Three bosons on a ring with a barrier

Three bosons (ħ = m = 1) move in the continuum on a ring of circumference 12, with −6 ≤ x ≤ 6, in the potential v(x) = 0.5χ[−0.5, 0.5], where χ is 1 on its interval and 0 elsewhere. They have the softened dipolar repulsion w(r) = 2/(r² + 0.5625)^(3/2) along the chord r = (12/π)|sin(πΔx/12)|. E is the lowest level without flux. What does a flux Φ of half a quantum do?

Bounds, including those on w and one-particle levels, are rounded outwards (lower ones down, upper ones up). Tabulated gaps come from the printed numbers.

The lowest one-particle levels are:
Φ | orbital | free wavenumber | energy to first order in v | certified at least
0 | 1 | 0 | 0 + 0.042 | 0.021
0 | 2, 3 | ±(1/6)π | 0.137 + 0.042 ± 0.040 | 0.138, 0.208
0 | 4, 5 | ±(1/3)π | 0.548 + 0.042 ± 0.034 | 0.554, 0.628
½ | 1, 2 | ±(1/12)π | 0.034 + 0.042 ± 0.041 | 0.034, 0.088
Dropping w gives E ≥ 3 × 0.021 = 0.063, and w ≥ w(12/π) ≥ 0.033 for each of three pairs raises that to 0.162.

A preliminary trial state gives E ≤ 0.68. Bazley's inequality w ≥ P[P(w + c)⁻¹P]⁻¹P − c holds for any projection P and shift c > 0. If P keeps the orbital products with energy under the cutoff 0.68 + 3c, all others stay at or above 0.68, and a finite matrix gives the bound. Projected singly, the pairs in the orbitals (1,1,1), even or odd under exchange, would trade means for harmonic means:
pair | number | ⟨w⟩ | 1/⟨1/(w + 0.15)⟩ − 0.15
(1,1) even | 3 | 0.720 | 0.164
First order is about 0.063 + 3 × 0.720 ≈ 2.223. The cutoff 1.13 keeps 22 states and gives 0.645. The best trial state's main configurations in the first eight orbitals have these uncertified weights.
orbitals | energy | in that matrix's lowest state | in the best trial state
(1,1,1) | 3 × 0.021 = 0.063 | 0.5200 | 0.3953
(1,2,2) | 0.021 + 2 × 0.138 = 0.297 | 0.1444 | 0.1502
(1,1,3) | 2 × 0.021 + 0.208 = 0.250 | 0.1622 | 0.1477
(2,3,4) | 0.138 + 0.208 + 0.554 = 0.900 | 0.0502 | 0.0834
(2,2,5) | 2 × 0.138 + 0.628 = 0.904 | 0.0305 | 0.0510
(1,3,3) | 0.021 + 2 × 0.208 = 0.437 | 0.0355 | 0.0467
(3,3,3) | 3 × 0.208 = 0.624 | 0.0284 | 0.0375
all others | – | 0.0288 | 0.0882

Rayleigh–Ritz gives upper bounds, and gaps are relative to w's effect, 0.612.
c | cutoff | states | lower | upper | gap | time
0.15 | 1.13 | 22 | 0.64 | 0.82 | 29% | 30 ms
0.5 | 2.18 | 59 | 0.6717 | 0.6775 | 0.95% | 30 ms
1.5 | 5.18 | 201 | 0.67485 | 0.67512 | 0.044% | 50 ms
3 | 9.68 | 492 | 0.675005 | 0.675032 | 0.0044% | 0.11 s
7 | 21.68 | 1559 | 0.6750190 | 0.6750239 | 0.00080% | 1.6 s
At the fixed cutoff 9.68, c = 0.15 gives 0.674922, c = 1.5 gives 0.674992, c = 3 gives 0.675005 and c = 3.3 gives only the omitted states' 9.68 − 3 × 3.3 = −0.22. Altogether 0.6750190 ≤ E ≤ 0.6750239. Even without w, the enclosures of the orbital energies would leave a gap of 2.3×10⁻⁶.

The same method encloses the other state.
state | bound without w | main orbitals and weight | lower | upper | minus E
lowest level at Φ = ½ | 0.102 | (1,2,2), 32% | 0.7370154 | 0.7370189 | [0.0619915, 0.0619999]
The flux raises the ground state by between 0.0619915 and 0.0619999.

Other repulsions give:
w | ground state at Φ = 0 | at Φ = ½ | shift
0.2/(r² + 0.5625)^(3/2) | [0.21917, 0.21944] | [0.28484, 0.28511] | [0.06540, 0.06594]
0.5/(r² + 0.5625)^(3/2) | [0.35464, 0.35516] | [0.42440, 0.42490] | [0.06924, 0.07026]
1/(r² + 0.5625)^(3/2) | [0.49389, 0.49425] | [0.56054, 0.56087] | [0.06629, 0.06698]
3/(r² + 0.5625)^(3/2) | [0.81782, 0.81788] | [0.87731, 0.87736] | [0.05943, 0.05954]